Anticommutation bounds for the Kitaev–Heisenberg model on an 8-site fragment of the triangular lattice

With Pauli matrices X, Y, Z on 8 sites, H is the sum of
−YᵢYⱼ − ZᵢZⱼ on i–j = 1–4, 2–3, 5–8, 6–7
−XᵢXⱼ − ZᵢZⱼ on i–j = 3–4, 5–6
−XᵢXⱼ − YᵢYⱼ on i–j = 1–3, 4–5, 6–8
Bound its lowest eigenvalue E₀.

Bounds, including those on the stars' eigenvalues, are rounded outwards (lower ones down, upper ones up). Percentages come from the printed bounds.

The 18 terms alone give E₀ ≥ −18×1 = −18. If strings P anticommute in pairs, (Σ cP)² = Σ c². Split H into such groups, and add up their minima:
  −Y₁Y₄ ≥ −1
  −Z₁Z₄ − Y₄Y₅ ≥ −√2
  −Y₂Y₃ − Z₃Z₄ − X₁X₃ ≥ −√3
  −Z₂Z₃ − X₃X₄ − Y₁Y₃ ≥ −√3
  −Y₅Y₈ − X₄X₅ ≥ −√2
  −Z₅Z₈ − X₅X₆ − Y₆Y₈ ≥ −√3
  −Y₆Y₇ − Z₅Z₆ − X₆X₈ ≥ −√3
  −Z₆Z₇ ≥ −1
So E₀ ≥ −2×1 − 2×√2 − 4×√3 ≥ −11.757.

Halving some terms between two groups does better:
  −Y₁Y₄ − 0.5Z₃Z₄ − 0.5X₁X₃ ≥ −√1.5
  −Z₁Z₄ − 0.5X₃X₄ − 0.5Y₄Y₅ ≥ −√1.5
  −Y₂Y₃ − 0.5Z₃Z₄ − 0.5X₁X₃ ≥ −√1.5
  −Z₂Z₃ − 0.5X₃X₄ − Y₁Y₃ ≥ −1.5
  −Y₅Y₈ − 0.5Z₅Z₆ − X₄X₅ ≥ −1.5
  −Z₅Z₈ − 0.5X₅X₆ − 0.5Y₄Y₅ ≥ −√1.5
  −Y₆Y₇ − 0.5Z₅Z₆ − X₆X₈ ≥ −1.5
  −Z₆Z₇ − 0.5X₅X₆ − Y₆Y₈ ≥ −1.5
So E₀ ≥ −4×√1.5 − 4×1.5 ≥ −10.899.

Or split H into stars, each with half of each of one site's bonds. Their lowest eigenvalues are at least −1.367 for {1,8}, −1 for {2,7} and −1.708 for {3,4,5,6}, so E₀ ≥ −11.566.

From above, take a stabilizer state with Y₁Y₄ = Z₁Z₄ = Y₂Y₃ = Z₂Z₃ = Y₅Y₈ = Z₅Z₈ = Y₆Y₇ = Z₆Z₇ = +1. The other 10 terms average 0, as each anticommutes with one of these (X₃X₄ with Y₁Y₄, Z₃Z₄ with Y₁Y₄, X₅X₆ with Y₅Y₈, Z₅Z₆ with Y₅Y₈, X₁X₃ with Y₁Y₄, Y₁Y₃ with Z₁Z₄, X₄X₅ with Y₁Y₄, Y₄Y₅ with Z₁Z₄, …). So E₀ ≤ −8×1 = −8.

Diagonalization certifies −9.13277 ≤ E₀ ≤ −9.13276. Relative to that upper bound, the groups are 19% off, the stars 27% and the stabilizer state 12%. A moment bound minimizes ⟨H⟩ requiring only ⟨O†O⟩ ≥ 0, for O in the span of 1 and:
  the 24 single Paulis (48 moments after symmetry): no gain over −18
  the 18 terms, knowing only which anticommute (Lovász): E₀ ≥ −10.771, 18% off
  the terms, with their true products (67 moments): E₀ ≥ −9.561, 4.7% off
  + all strings on a site or bond (297 moments): E₀ ≥ −9.281, 1.6% off
  + products of touching terms (443 moments, 0.4 s): E₀ ≥ −9.1379, 0.056% off
  + products of any two terms (763 moments, 0.9 s): E₀ ≥ −9.13277, <0.001% off

Uncertified means of each type of term:
term | Lovász | last relaxation | a ground state
YY on 1–4, 2–3, 5–8, … | 0.743 | 0.912 | 0.912
ZZ on 1–4, 2–3, 5–8, … | 0.743 | 0.760 | 0.760
XX on 3–4, 5–6 | 0.371 | 0.002 | 0.002
ZZ on 3–4, 5–6 | 0.371 | 0.188 | 0.188
XX on 1–3, 4–5, 6–8 | 0.557 | 0.183 | 0.183
YY on 1–3, 4–5, 6–8 | 0.557 | 0.506 | 0.506